Pairing of 14 active electrons in shells of a circular disc: quasi-spin bounds

Above five frozen levels, the model keeps seven levels at ε = 0, 0.9, 2.2, 2.6, 2.8, 4.6, 5 (in model units), with room for Ω = 2, 2, 2, 1, 2, 2, 2 time-reversed pairs. All 14 electrons are paired (seniority 0). With p_j pairs in level j, and S₊ = Σ S_j₊ creating a pair in any state,
H = 1.8 p₂ + 4.4 p₃ + 5.2 p₄ + 5.6 p₅ + 9.2 p₆ + 10 p₇ − G S₊S₋, G = 0.6.
Bound the lowest energy E in this sector.

Bounds are rounded outwards (lower ones down, upper ones up), and the terms that go into them to the safe side. Gaps come from the printed numbers, unless stated otherwise.

The levels are quasi-spins 1, 1, 1, 1/2, 1, 1, 1, with S_j₊S_j₋ = p_j(Ω_j − p_j + 1). The Fermi sea p = (2, 2, 2, 1, 0, 0, 0) gives E ≤ 17.6 − 0.6·(2·1 + 2·1 + 2·1 + 1·1) = 13.4. The total quasi-spin is ≤ 13/2, so its Casimir gives S₊S₋ ≤ 7·7 = 49 and E ≥ 17.6 − 0.6·49 = −11.8. The state φ that attains 49 fills each level to 7/13, and has energy (7/13)·67.2 − 29.4 ≤ 6.79.

Pair vibrations (RPA). Close the lowest five levels, with nine pairs and energy 28.8. Let b = S_j₋/√Ω_j above and S_j₊/√Ω_j below. Then b†b is at most the number of excitations and [b, b†] ≤ 1, so Bogoliubov's sum of squares for true bosons, if stable, still bounds H from below. Give the bosons the coupling 0.19, and bound the other 0.41 of G by the Casimir. The modes solve
2/z + 2/(z − 1.8) + 2/(z − 4.4) + 1/(z − 5.2) + 2/(z − 5.6) + 2/(9.2 − z) + 2/(10 − z) = 1/0.19.
At z = 6.809 the left side is at most 0.2938 + 0.3993 + 0.8303 + 0.6216 + 1.6543 + 0.8365 + 0.6268 < 1/0.19, so this chemical potential is stable, and the roots below that are ≤ 0.278, 2.158, 4.672, 5.32 and 6.809. Their shifts from the closed levels give the zero-point energy, and the two missing pairs count at the chemical potential, so E ≥ 28.8 − 2·6.809 − (0.278 − 0) − (2.158 − 1.8) − (4.672 − 4.4) − (5.32 − 5.2) − (6.809 − 5.6) − 0.41·49 ≥ −7.15.

Schur complement. The state φ draws 7 of 13 places without replacement, so its energy variance is (7·6/12)·[504.24/13 − (67.2/13)²] ≤ 42.234. Orthogonal to φ the quasi-spin is ≤ 11/2, so S₊S₋ ≤ 6·6 and H ≥ 17.6 − 0.6·36 = −4. With φ's energy rounded down, the lower root of (6.784 − E)(−4 − E) = 42.234 gives E ≥ −7.06.

Two-level pieces. Write H as a sum of six pieces, each with one step of the spectrum and a share of G, so that E is at least the sum of their minima. With q pairs above level k, a piece is tridiagonal in q, for two quasi-spins that Perron–Frobenius makes maximal.
k | piece | quasi-spins | q | lowest ≥
1 | 1.8 q − 0.036 S₊S₋ | 1, 11/2 | 5 to 7 | 7.615
2 | 2.6 q − 0.168 S₊S₋ | 2, 9/2 | 3 to 7 | 2.345
3 | 0.8 q − 0.066 S₊S₋ | 3, 7/2 | 1 to 7 | −0.863
4 | 0.4 q − 0.036 S₊S₋ | 7/2, 3 | 0 to 6 | −0.773
5 | 3.6 q − 0.27 S₊S₋ | 9/2, 2 | 0 to 4 | −8.172
6 | 0.8 q − 0.024 S₊S₋ | 11/2, 1 | 0 to 2 | −0.894
Piece 1 has diagonal (7.668, 9.432, 11.34) and off-diagonal −0.036·(√72, √70). Shifted by −7.615, its pivots are 0.0530, 0.0564, 2.1 > 0.
Piece 2 has diagonal (3.6, 5.36, 7.792, 10.896, 14.672) and off-diagonal −0.168·(√96, √150, 12, √84). Shifted by −2.345, its pivots are 1.26, 0.856, 0.501, 0.445, 7.0 > 0.
Piece 6 has diagonal (−0.84, −0.112, 0.712) and off-diagonal −0.024·(√70, √72). Shifted by 0.894, its pivots are 0.0540, 0.0353, 0.43 > 0.
Summing all six, E ≥ −0.75.

Barta. No off-diagonal element of H is positive, so E is at least the least local energy Hψ/ψ of any ψ > 0. With the amplitude Π x_j^p_j on each placement of the 7 pairs, Hψ/ψ = Σ 2ε_j p_j − G[7 + (Σ p_j/x_j)(Σ (Ω_j − p_j) x_j)]. For x = 1, 0.88, 0.72, 0.64, 0.59, 0.36, 0.35, the five lowest of the 267 fillings p and the highest are
(2, 2, 2, 0, 1, 0, 0): 18 − 0.6·(7 + 8.746·2.65) ≥ −0.11
(2, 2, 1, 0, 2, 0, 0): 19.2 − 0.6·(7 + 9.052·2.78) ≥ −0.10
(1, 0, 0, 0, 2, 2, 2): 49.6 − 0.6·(7 + 15.66·4.84) ≥ −0.08
(2, 2, 2, 1, 0, 0, 0): 17.6 − 0.6·(7 + 8.614·2.6) ≥ −0.04
(2, 2, 0, 1, 2, 0, 0): 20 − 0.6·(7 + 9.226·2.86) ≥ −0.04
(0, 1, 2, 1, 2, 0, 1): 37 − 0.6·(7 + 11.724·3.95) ≥ 5.01
So E ≥ −0.11.

The projected BCS state (S₁₊ + 0.82 S₂₊ + 0.59 S₃₊ + 0.52 S₄₊ + 0.5 S₅₊ + 0.3 S₆₊ + 0.28 S₇₊)⁷|0⟩/7! has a squared norm of about 0.750, the t⁷ coefficient of (1 + t)² (1 + 0.6724 t)² (1 + 0.3481 t)² (1 + 0.2704 t) (1 + 0.25 t)² (1 + 0.09 t)² (1 + 0.0784 t)². It has ⟨p⟩ ≈ 1.66, 1.53, 1.22, 0.544, 1.05, 0.526, 0.471 and, from unrounded values, Σ 2ε_j⟨p_j⟩ ≤ 26.3735 and ⟨S₊S₋⟩ ≥ 41.2442, so E ≤ 26.3735 − 0.6·41.2442 ≤ 1.627. Barta's least and greatest local energies Hψ/ψ for a converged ψ > 0 (267 components, 30 ms) give 1.611 ≤ E ≤ 1.612, with ⟨p⟩ ≈ 1.66, 1.53, 1.22, 0.550, 1.04, 0.535, 0.459. That upper bound is a gain of 11.788 on the sea, of which this projected state misses 0.13%.

The column G = 0.6 gives the gap from each lower bound above to 1.612, as a share of that gain. The other two use their own gains, and retuned, unrounded bounds.
method | G = 0.15 | G = 0.6 | G = 2.4 | time
Casimir | 865% | 114% | 21% | <1 ms
bosons | 206% | 74% | 15% | 0.2 s
Schur | 909% | 74% | 1.7% | <1 ms
two-level pieces | 214% | 20% | 0.96% | 0.2 s
Barta | 106% | 15% | 0.76% | 60 ms